P–H stretches of ethynylphosphine with 3 quanta

In ethynylphosphine (SMILES C#CP), take 2 P–H bonds that share their P atom, namely those of the PH₂ group, and no other motion. With Δrᵢ a bond's extension and Morse parameters a = 1.65 Å⁻¹, let xᵢ = aᵢΔrᵢ ∈ ℝ, pᵢ = −i∂/∂xᵢ and yᵢ = 1 − exp(−xᵢ). Masses, angles and B3LYP/def2-SVP force constants, rounded, give in cm⁻¹

H = 47(p₁² + p₂²) − 0.19p₁p₂ + 29900(y₁² + y₂²) − 50y₁y₂.

With eigenvalues E₀ ≤ E₁ ≤ … counted by multiplicity, enclose the cluster E₆ to E₉, in which the bonds share 3 quanta. All claims are about this model, not about experiment.

Bounds, including derived ones and the highest Ritz value, are rounded outwards (lower ones down, upper ones up), and the fraction paid for each cross term is rounded up. Percentages come from the printed numbers.

Uncoupled, the Morse levels are 2370.907(v + ½) − 47(v + ½)². In products of those states the cluster's diagonal energies are 8896.0 for |30⟩, |03⟩; 9083.8 for |21⟩, |12⟩. Moving one quantum gives elements such as ⟨30|H|21⟩ = −5.2 and ⟨21|H|12⟩ = −6.0; for harmonic bonds 1 and 2 with a single quantum it would be −0.095·25.22 − 25/25.22 = −3.4, where 25.22 is √(29900/47). The eigenvalues of this block are the usual local-mode estimate, and are not bounds.

To count levels, pay for each cross term out of its two squares (2|ab| ≤ a² + b²). That leaves 0.997 of the pᵢ² terms and 0.999 of the yᵢ² terms, so H is at least a sum of Morse oscillators with levels 2366.164(v + ½) − 46.859(v + ½)². It gives E₆ ≥ 8878.9, which is 16.9 too low. But it has just 10 states with at most 3 quanta, and the lowest of the others, |04⟩, proves E₁₀ ≥ 10870.2.

That is 1780 above the highest Ritz value in those 10 products, 9089.94, so Temple's inequality, with that Ritz vector's variance, gives E₉ ≥ 9089.93. For the other levels it would divide by spacings inside the cluster. Lehmann's method needs only the outer gap: if (H − λ)(H − 10870.2) is negative on a j-dimensional space, then E_(10−j) > λ. The table gives the distance between Lehmann's and Ritz's bounds before rounding (but with their floating-point margins), for three levels and for the widest in the cluster, which is also given relative to the cluster's spread of 194.

quanta in the basis | functions | E₀ | E₆ | E₉ | widest | widest/spread | time
≤ 3 | 10 | 1.4×10⁻⁶ | 0.0047 | 0.0084 | 0.0097 | 0.0050% | 20 ms
≤ 5 | 21 | 5.1×10⁻⁸ | 0.00046 | 0.00040 | 0.0012 | 0.00062% | 20 ms
≤ 7 | 36 | 4.7×10⁻⁸ | 1.1×10⁻⁵ | 6.1×10⁻⁶ | 2.4×10⁻⁵ | 1.2×10⁻⁵% | 30 ms
≤ 9 | 55 | 6.2×10⁻⁸ | 4.1×10⁻⁷ | 2.1×10⁻⁷ | 6.5×10⁻⁷ | 3.4×10⁻⁷% | 40 ms

The best enclosures are 2347.38692 ≤ E₀ ≤ 2347.38693 and the following. The last column is the Ritz state's weight on products with all quanta in one bond, uncertified.

level | enclosure | block's eigenvalue | which is | weight
E₆ | [8895.82225, 8895.82226] | 8895.82376 | too high | 1.00
E₇ | [8895.86944, 8895.86945] | 8895.87150 | too high | 1.00
E₈ | [9078.01108, 9078.01110] | 9078.01519 | too high | 0.0009
E₉ | [9089.93350, 9089.93351] | 9089.93699 | too high | 0.0007

The same calculation encloses the lower clusters. The lowest 2 levels of a cluster span [6.3718, 6.3719] with 1 quantum, [0.65396, 0.65398] with 2 and [0.047180, 0.047200] with 3. So for these P–H bonds the span provably shrinks from 1 to 3 quanta.

Gaps and ratios use the printed bounds unless stated. Intermediate decimals and uncertified values are each rounded from full precision.